An acceptor in a spherical valence band without spin–orbit coupling under uniaxial strain

The Luttinger parameters are γ₁ = 1 and γ₂ = γ₃ = 0.3. With spin-1 matrices J, in effective atomic units, H = 1.1p² − 0.9(p·J)² + 0.25J_z² − 1/r. Enclose E, the lowest level with F_z = L_z + J_z = 1 and odd parity, in the 3D continuum.

Bounds are rounded outwards (lower ones down, upper ones up), and each ε up to which W ≥ 0 is proved is rounded down. Gaps and percentages come from the printed numbers.

The bands' inverse masses are 0.4 and 2.2. At p = 0 the states J_z = 1, 0, −1 have energies 0.25, 0 and 0.25, so the lowest edge is E₀ = 0. The kinetic energy is ½p·Gp for a 9×9 matrix G, whose symmetric choice has eigenvalues −0.5 (×3), 1.3 (×5) and 4. The momenta commute, so 0.9iε_abc J_c can be added to G_ab for free, which makes them 0.4 (×8) and 5.8.

The kinetic energy is at least 0.2p², and the sector's lowest Coulomb level has n = 2, so E ≥ −1/(2·0.4·2²) ≥ −0.3125. From above, the trial function r e^(−λr) with nℓ, m, spin = 2p, 1, 0 has ⟨H⟩ = 0.38λ² − 0.5λ, and λ = 0.66 gives E ≤ −0.1644.

To prove E ≥ ε, show that H − ε has no negative eigenvalue. For a share t of the kinetic energy, write H − ε = [t(p² + λ²)/2 − 1/r] + W. The bracket is diagonal in the Sturmians, which are Coulomb functions with the common exponent λ and ⟨1/r⟩ = 1. Its entries are tλn − 1, with n = radial nodes + ℓ + 1, so only the first few are negative. W is a sum of squares ‖Xψ‖². Projecting each Xψ on a few Sturmians can only lower it, and leaves a finite matrix (Bazley–Fox).

Take t = 0.39, λ = 1.3 and ε = −0.3296, so that W = ½p·(G − 0.39)p + diag(0.25005, 0.00005, 0.25005). Drop the last term, which is positive. Let c₁ to c₉ be ψ's coefficients on (nℓ, m, spin) = (2p, 1, 0), (2p, 0, 1), (3p, 1, 0), (3p, 0, 1), (4p, 1, 0), (4p, 0, 1), (4f, 2, −1), (4f, 1, 0), (4f, 0, 1). The bracket is nonnegative on all others, and on these it gives
  0.014c₁² + 0.014c₂² + 0.521c₃² + 0.521c₄² + 1.028c₅² + 1.028c₆² + 1.028c₇² + 1.028c₈² + 1.028c₉².
Projected on n ≤ 3, the term in p·(G − t)p adds
  0.4016(c₁ + (135/139)c₂ + 0.005396c₃ − 0.3128c₅ − 0.3071c₆ + 1.682c₇ − 1.505c₈ + 0.9214c₉)²
  + 0.02278(c₂ − 0.09238c₃ + 0.09512c₄ − 0.05843c₅ − 0.2561c₆ + 0.8534c₇ − 0.7633c₈ + 0.4674c₉)²
  + 0.006294(c₃ + 0.03180c₄ + (√10/5)c₅ + 0.02011c₆ − 0.2938c₇ + 0.2628c₈ − 0.1609c₉)²
  + 0.006288(c₄ + (√10/5)c₆ − (12√3/73)c₇ + 0.2547c₈ − 0.1559c₉)²
  + 0.003250(c₅)²
  + 0.003250(c₆)²
  + 0.02578(c₇ − 0.5561c₈ + 0.3406c₉)²
  + 0.01460(c₈ − 0.2034c₉)²
  + 0.01096(c₉)².
The sum has the diagonal 0.416, 0.416, 0.528, 0.528, 1.07, 1.07, 2.21, 1.97, 1.39. Eliminating c₉ down to c₁ gives the pivots 1.39, 1.74, 1.56, 1.05, 1.05, 0.527, 0.527, 0.139, 0.046. With no negative pivots, E ≥ −0.3296.

Now every square is projected on n ≤ N + 1 and ℓ ≤ max ℓ + 1. The upper bound is Rayleigh–Ritz's on n ≤ N, with its own λ, and both are checked in interval arithmetic.
N | max ℓ | functions | λ | t | lower | upper | gap/binding | seconds, given λ
2 | 1 | 2 | 1.2 | 0.37 | −0.272 | −0.216 | 0.22 | 0.08
3 | 2 | 4 | 1.1 | 0.398 | −0.2613 | −0.228 | 0.13 | 0.1
4 | 3 | 9 | 1.1 | 0.398 | −0.25961 | −0.2572 | 0.0093 | 0.09
6 | 5 | 22 | 1.1 | 0.398 | −0.259234 | −0.25897 | 0.0010 | 0.1
8 | 6 | 38 | 1.1 | 0.398 | −0.259191 | −0.259143 | 1.9e-4 | 0.1
11 | 7 | 74 | 1.1 | 0.398 | −0.2591758 | −0.2591680 | 3.0e-5 | 0.1
15 | 8 | 118 | 1.1 | 0.398 | −0.2591719 | −0.25917007 | 7.1e-6 | 0.2
21 | 9 | 220 | 1.1 | 0.398 | −0.25917083 | −0.259170507 | 1.2e-6 | 0.4
29 | 11 | 386 | 1.1 | 0.398 | −0.259170596 | −0.259170525 | 2.7e-7 | 0.9
The binding energy obeys 0.259170525 ≤ −E ≤ 0.259170596, and relative gaps use its lower end. The earlier lower bounds fall short of the best upper one by 21% (heaviest mass) and 27% (the worked projection).

Keeping only the lowest angular momenta, at N = 11 and the same λ, with t searched afresh:
max ℓ | its weight in ψ at N = 29 (uncertified) | lower | upper
1 | 0.94421 | −0.271 | −0.228
3 | 0.05517 | −0.25929 | −0.25877
5 | 6.2e-4 | −0.2591766 | −0.2591646

At N = 11 and λ = 1.1, a small t leaves more Sturmians with tλn < 1, and a large t makes W ≥ 0 fail sooner:
t | 1/(tλ) | W ≥ 0 is proved up to ε = | lower
0.04 | 22.7 | −0.0242 | none found
0.1 | 9.09 | −0.0605 | −0.25940
0.2 | 4.55 | −0.1210 | −0.259269
0.39 | 2.33 | −0.2360 | −0.2591782
0.398 | 2.28 | −0.2408 | −0.2591758

The best Ritz function's moments (uncertified), with the first trial's in brackets, are ⟨1/r⟩ ≈ 0.561 (0.330), ⟨r⟩ ≈ 2.29 (3.79), ⟨p²⟩ ≈ 1.34 (0.436), ⟨J_z⟩ ≈ 0.0561 (0) and ⟨J_z²⟩ ≈ 0.0859 (0).

Other levels, bounded the same way:
sector | level | lower | upper | level − E ≥ | ≤
F_z = 1, even | 1 | −0.63430 | −0.63420 | −0.37513 | −0.37502
F_z = 0, even | 1 | −0.85096 | −0.85089 | −0.59179 | −0.59171
F_z = 0, odd | 1 | −0.15297 | −0.15296 | 0.10620 | 0.10622

Varying the coefficient of J_z²:
coefficient of J_z² | binding at least | at most
0 | 0.31249 | 0.31252
0.125 | 0.27425 | 0.27426
0.25 | 0.25917 | 0.25918
0.5 | 0.24475 | 0.24476
1 | 0.23175 | 0.23177